Certifying the spin gap of the dianion of [3]radialene in the Pariser–Parr–Pople model

The neutral parent is C₆H₆, with the SMILES C=C1C(=C)C1=C. Its six carbons, numbered in that order, have one π orbital each, and the six bonds are 1–2–3–4, 5–6, 2–5 and 3–5. The Hamiltonian is H = −Σ tᵢⱼhᵢⱼ + U Σ nᵢ↑nᵢ↓ + Σ Vᵢⱼ(nᵢ − 1)(nⱼ − 1), where hᵢⱼ = Σσ (c†ᵢσ cⱼσ + h.c.) hops along a bond. The hopping tᵢⱼ is 2.2 eV on 2–3, 2–5 and 3–5, and 2.6 eV on the other bonds, with U = 11.26 eV. The geometry is idealized as flat, with bonds of 1.4 Å, regular rings and radial bonds from the rings. The last sum has each pair of atoms once. At r Å apart, Vᵢⱼ is Ohno's form U/√(1 + (Ur/14.4)²) rounded to 0.01 eV, which at the shortest distances gives 7.59 eV at 1.40 Å, 4.81 eV at 2.705 Å and 3.57 eV at 3.82 Å.

For eight π electrons in this finite lattice model, E(S) is the lowest energy with total spin S. Which spin lies lowest, and by how much?

Bounds are rounded outwards (lower ones down, upper ones up). Gaps and percentages come from the rounded numbers.

The Hückel levels are −5.606, −1.723 (twice), 1.206 and 3.923 (twice) eV, so eight free electrons close a shell below a gap of 2.717 eV.

S | multiplets | free electrons | E(S) ≤ (numerical eigenvector)
0 | 105 | −15.69 | 12.597
1 | 105 | −12.98 | 15.149
2 | 15 | −7.33 | 20.510

The trial states suggest Δ = E(1) − E(0) ≈ 2.552 eV, but a positive lower bound on Δ needs a lower bound on E(1) above 12.597 eV. We minimize ⟨H⟩ over moments for which ⟨A†B⟩ is a positive semidefinite matrix, and verify the dual solution in interval arithmetic. The sector enters as ⟨A†Z⟩ = 0 for Z = Σnᵢ − 8 and the total Sᶻ − S and S⁺, which annihilate a multiplet's top state. Operators that lead to an impossible sector are set to annihilate the state. Moments are averaged over the six permutations of the atoms that preserve H. Rung 0 draws A and B from 1, cᵢσ, nᵢ, nᵢ↑nᵢ↓, cᵢ↑cᵢ↓ and the spins Sᵢ, and each later rung adds a family, all together with adjoints, spin-rotated images and i ↔ j.

rung | added | moments | seconds | E(0) ≥ | E(1) ≥ | Δ ≥ | Δ ≤
0 | – | 30 and 52 | 0.2 | 9.740 | 12.793 | 0.196 | 5.409
1 | nᵢ↓cᵢ↑ on the 6 atoms | 40 and 72 | 0.2 | 10.532 | 13.310 | 0.713 | 4.617
2 | c†c and cc on all 15 pairs (the D, Q and G conditions) | 106 and 232 | 1.5 | 12.566 | 15.100 | 2.503 | 2.583
3 | Sᶻᵢcⱼ↑ + S⁻ᵢcⱼ↓ on the 6 bonds | 123 and 267 | 1.8 | 12.573 | 15.100 | 2.503 | 2.576
4 | nᵢcⱼ↑ on the 6 bonds | 150 and 323 | 2.1 | 12.582 | 15.117 | 2.520 | 2.567
5 | c†ⱼ↓cᵢ↑cᵢ↓ on the 6 bonds | 185 and 393 | 2.7 | 12.585 | 15.126 | 2.529 | 2.564
6 | Sᶻᵢcₖ↑ + S⁻ᵢcₖ↓ on the 6 pairs i, k two bonds apart | 229 and 499 | 4.3 | 12.588 | 15.128 | 2.531 | 2.561
7 | the spin-½ parts of c†cc, one factor per atom, on the 7 connected triples | 355 and 809 | 19 | 12.595 | 15.144 | 2.547 | 2.554

Rung 0 is the first to prove Δ > 0, and the last bracket is 0.27% as wide as the expected gap. For the other spins, a certified diagonalization gives E(2) ≥ 20.509 eV. So the ground state is a singlet, and these bounds put every other spin at least 2.547 eV higher. Here the sectors are small enough for verified Cholesky factorizations of H − E. With the numerical eigenvectors they give 12.5960 ≤ E(0) ≤ 12.5961 eV and 15.1487 ≤ E(1) ≤ 15.1488 eV, so 2.5526 ≤ Δ ≤ 2.5528 eV. The differences of each rung's two lower bounds, 2.778, 2.534, 2.527, 2.535, 2.541, 2.540 and 2.549 eV from rung 1 on, are only estimates. At rung 7, a rotation-invariant mixture with only ⟨S²⟩ ≥ 2 has 355 moments and gives E(1) ≥ 14.969 eV, a loss of 0.175 eV. Keeping Sᶻ = 1 but dropping the condition on S⁺ gives 15.144 eV, with no loss at these digits.

Some uncertified moments at rung 7, beside the symmetry-averaged trial states', are:

moment | S = 0, optimum | S = 0, trial | S = 1, optimum | S = 1, trial
⟨Sᶻ₁⟩ | 0.000 | 0.000 | 0.171 | 0.171
⟨Sᶻ₂⟩ | 0.000 | 0.000 | 0.162 | 0.162
⟨h₁₂⟩ | 1.142 | 1.142 | 1.108 | 1.109
⟨h₂₃⟩ | 0.964 | 0.964 | 0.583 | 0.583
electrons per orbital at −5.606 | 1.992 | 1.992 | 1.977 | 1.977
electrons per orbital at −1.723 | 1.983 | 1.983 | 1.969 | 1.970
electrons per orbital at 1.206 | 1.946 | 1.946 | 1.032 | 1.031
electrons per orbital at 3.923 | 0.049 | 0.049 | 0.527 | 0.526